Two electrons on a sphere, between two solvable couplings

Two electrons on the surface of a sphere in ℝ³ have H = −½(∇₁² + ∇₂²) + V, with V = 25/r along the chord r, for unit radius. For a radius of 25 bohr the energy is E/625 hartree. E is the lowest level of symmetry ³Pᵉ, whose states are functions of r times x₁y₂ − x₂y₁.

Bounds are rounded outwards (lower ones down, upper ones up), and λ's fraction of the way between the solvable couplings is rounded down. Relative errors come from the printed numbers.

Write the state as f(r) times the free state with orbital momenta 1 and 1. On f, H = 2 + K + V, and means ⟨…⟩ have the weight r³(4 − r²) on [0, 2]. Here Krᵏ = ¼k(k + 6) rᵏ − k(k + 2) rᵏ⁻². With V = λ/r and ε = E − 2, f = Σcₖrᵏ needs k(k + 2)cₖ = λcₖ₋₁ + [¼(k − 2)(k + 4) − ε]cₖ₋₂, with c₀ = 1.

To end at degree 5 the series needs ε = 55/4, and then c₁ = (1/3)λ, c₂ = −55/32 + (1/24)λ², c₃ = −(61/160)λ + (1/360)λ³, c₄ = 715/1024 − (21/640)λ² + (1/8640)λ⁴, c₅ = (17239/179200)λ − (43/28800)λ³ + (1/302400)λ⁵ and c₆ = −3575/65536 + (39289/8601600)λ² − (37/921600)λ⁴ + (1/14515200)λ⁶. The largest zero of c₆, λ ≈ 20.8394, gives the nodeless ground state f ≈ 1 + 6.946r + 16.38r² + 17.19r³ + 8.277r⁴ + 1.489r⁵.

To end at degree 6 the series needs ε = 18, and then c₁ = (1/3)λ, c₂ = −9/4 + (1/24)λ², c₃ = −(23/45)λ + (1/360)λ³, c₄ = 21/16 − (197/4320)λ² + (1/8640)λ⁴, c₅ = (113/560)λ − (83/37800)λ³ + (1/302400)λ⁵, c₆ = −7/32 + (8567/725760)λ² − (59/907200)λ⁴ + (1/14515200)λ⁶ and c₇ = −(2411/141120)λ + (10957/32659200)λ³ − (41/32659200)λ⁵ + (1/914457600)λ⁷. The largest zero of c₇, λ ≈ 27.9397, gives likewise f ≈ 1 + 9.313r + 30.28r² + 46.30r³ + 36.24r⁴ + 14.05r⁵ + 2.137r⁶.

ε(λ) is concave, being a minimum of linear functions, and λ = 25 lies at least 0.58597 of the way from 20.8394 to 27.9397, so ε ≥ 55/4 + 0.58597 × 17/4 ≥ 16.240. The two exact states, used as trial states, give the tangents 55/4 + 4.1606 × 0.60581 ≤ 16.2706 and 18 − 2.9397 × 0.59226 ≤ 16.2590, whose slopes are their means of 1/r.

At λ = 25 itself, take ε = 16.19, the best from a scan, and stop at degree 6, working with exact coefficients and rounding only for display:
f ≈ 1 + (25/3)r + 24.018r² + 32.008r³ + 21.142r⁴ + 6.4686r⁵ + 0.64263r⁶
(K + V − 16.19)f ≈ 0.2821r⁵ + 1.163r⁶.
Both are positive, so Barta gives ε ≥ 16.19.
With 16.73 and degree 5:
f ≈ 1 + (25/3)r + 23.950r² + 31.595r³ + 20.208r⁴ + 5.4251r⁵
(K + V − 16.73)f ≈ −0.3720r⁴ − 16.17r⁵.
Their signs differ everywhere, so the mean energy is lower and ε ≤ 16.73.

⟨Krᵏ⟩ = 0 and ⟨r⟩ = 48/35 give ⟨r²⟩ = 2, ⟨r³⟩ = 64/21, ⟨r⁴⟩ = 24/5, ⟨r⁵⟩ = 256/33, ⟨r⁶⟩ = 64/5, ⟨r⁷⟩ = 3072/143 and ⟨r⁸⟩ = 256/7, and so on. So Barta's unrounded f has ⟨f²⟩ ≈ 147221, mean 16.19 + 0.06190330 and variance 0.0002234. The series ends at degree 7 with one change of sign at λ ≈ 24.05, where the second level is therefore at least 91/4, and it rises with λ, so Temple subtracts 0.0002234/(91/4 − 16.25190330).

Against the estimate ε ≈ 16.25187209 from 14 powers:
method | ε | relative error
chord | ≥ 16.240 | 0.073%
series of degree 6 | ≥ 16.19 | 0.38%
Temple | ≥ 16.2518689 | 2.0×10⁻⁵%
better tangent | ≤ 16.2590 | 0.044%
series of degree 5 | ≤ 16.73 | 2.9%
mean of Barta's f | ≤ 16.251904 | 0.00020%
Hence 18.2518689 ≤ E ≤ 18.251904.